Ising network of six spins with a staggered mode

With Pauli matrices X, Y, Z, and no cut-off on the quanta, whose energy is the unit,
H = h + a†a + gV(a + a†), g = 0.2,
h = 0.5(X₁ + X₂ + X₃ + X₄ + X₅ + X₆) + Z₁Z₂ + Z₂Z₃ + Z₂Z₅ + Z₃Z₄ + Z₃Z₆ + Z₄Z₅ + Z₄Z₆,
V = Z₁ − Z₂ + Z₃ − Z₄ + Z₅ − Z₆.
Enclose the lowest energy E.

Bounds are rounded outwards (lower ones down, upper ones up). Gaps come from the printed numbers.

h has the lowest level −5.897. With |A|² = A†A, dropping |a + gV|² leaves h − 0.04V² ≥ −6.992, where
V² = 6 − 2(Z₁Z₂ − Z₁Z₃ + Z₁Z₄ − Z₁Z₅ + Z₁Z₆ + Z₂Z₃ − Z₂Z₄ + Z₂Z₅ − Z₂Z₆ + Z₃Z₄ − Z₃Z₅ + Z₃Z₆ + Z₄Z₅ − Z₄Z₆ + Z₅Z₆).
The bound ignores the commutators
C = [h, V] = −i(Y₁ − Y₂ + Y₃ − Y₄ + Y₅ − Y₆),
D = [V, C] = −2(X₁ + X₂ + X₃ + X₄ + X₅ + X₆),
C†C = 6 − 2(Y₁Y₂ − Y₁Y₃ + Y₁Y₄ − Y₁Y₅ + Y₁Y₆ + Y₂Y₃ − Y₂Y₄ + Y₂Y₅ − Y₂Y₆ + Y₃Y₄ − Y₃Y₅ + Y₃Y₆ + Y₄Y₅ − Y₄Y₆ + Y₅Y₆).

Eigenstates have ⟨[H, Va]⟩ = ⟨(C − V)a − gV²⟩ = 0. Adding cg times this and its adjoint turns the square into |a + g(1 − c)V − gcC|², and leaves h − g²[(1 + c²)V² − c(1 − c)D + c²C†C]. Its lowest level, a lower bound on E for any c, is at least −6.989 at c = 0.02, −6.988 at 0.03, −6.988 at 0.05, −6.991 at 0.1 and −7.003 at 0.15 (near the best of eleven values tried, 20 ms in all). For c = 0.05 the operator is
h − 0.0401V² + 0.0019D − 0.0001C†C = −0.2412 + 0.4962(X₁ + X₂ + X₃ + X₄ + X₅ + X₆) + 0.0002(Y₁Y₂ − Y₁Y₃ + Y₁Y₄ − Y₁Y₅ + Y₁Y₆ + Y₂Y₃ − Y₂Y₄ + Y₂Y₅ − Y₂Y₆ + Y₃Y₄ − Y₃Y₅ + Y₃Y₆ + Y₄Y₅ − Y₄Y₆ + Y₅Y₆) + 1.0802(Z₁Z₂ + Z₂Z₃ + Z₂Z₅ + Z₃Z₄ + Z₃Z₆ + Z₄Z₅) − 0.0802(Z₁Z₃ − Z₁Z₄ + Z₁Z₅ − Z₁Z₆ + Z₂Z₄ + Z₂Z₆ + Z₃Z₅ − Z₅Z₆) + 0.9198Z₄Z₆.

The adiabatic bound works with the coordinate q = (a + a†)/2 instead. The zero-point energy of an oscillator of frequency κ gives a†a ≥ (1 − κ²)q² − (1 − κ)/2, and what is left can be minimized at each q. The lowest level of h + 0.4qV is concave in q, so it lies above its chords, and its slope is at most 2.4 in size. At q = 0, ±0.2, …, ±1.4 it is at least −5.897, −6.27, −6.67, −7.083, −7.508, −7.941, −8.381, −8.828. With κ = 0.2 the worst piece is −5.741 − 2.2q + 0.96q² − 0.4, at q ≈ 1.146, so E ≥ −7.402. A finer and wider grid gives −7.401 at κ = 0.2, and a coherent state at q = 1.1 gives E ≤ −6.949.

Ritz gives −6.497 with 1 quantum, −6.765 with 2, −6.938 with 4 and −6.963490 with 8. From below, E ≥ x if every 64×64 pivot Fₙ = h + n − x − (n + 1)g²VFₙ₊₁⁻¹V is positive, where a completed square shows Fₙ ≥ n/2 for large n. With that and Ritz at 20 quanta, E is in [−6.9635448, −6.9635447] (0.1 s). Relative to the shift from h's level (≈ 1.07) the gaps are 2.7% (square), 2.3% (commutator) and 41% (adiabatic).

uncertified means | h | V² | D | C†C
lowest level at c = 0 | −5.77 | 30.46 | 4.11 | 5.34
at c = 0.05 | −5.77 | 30.53 | 4.08 | 5.36
Ritz state, with ⟨a†a⟩ ≈ 1.2 | −5.74 | 30.86 | 3.89 | 5.78

As g varies, with the lower bounds on the left:
g | square | commutator (c) | adiabatic (κ) | E | coherent state
0.05 | −5.957 | −5.956 (0.1) | −6.141 (0.75) | [−5.954, −5.953] | −5.941
0.1 | −6.143 | −6.142 (0.05) | −6.452 (0.5) | [−6.132, −6.131] | −6.118
0.15 | −6.479 | −6.476 (0.05) | −6.855 (0.3) | [−6.458, −6.457] | −6.442
0.2 | −6.992 | −6.988 (0.05) | −7.401 (0.2) | [−6.964, −6.963] | −6.949
0.3 | −8.612 | −8.608 (0.03) | −9.055 (0.1) | [−8.583, −8.582] | −8.571
0.4 | −11.023 | −11.019 (0.02) | −11.482 (0.05) | [−10.998, −10.997] | −10.991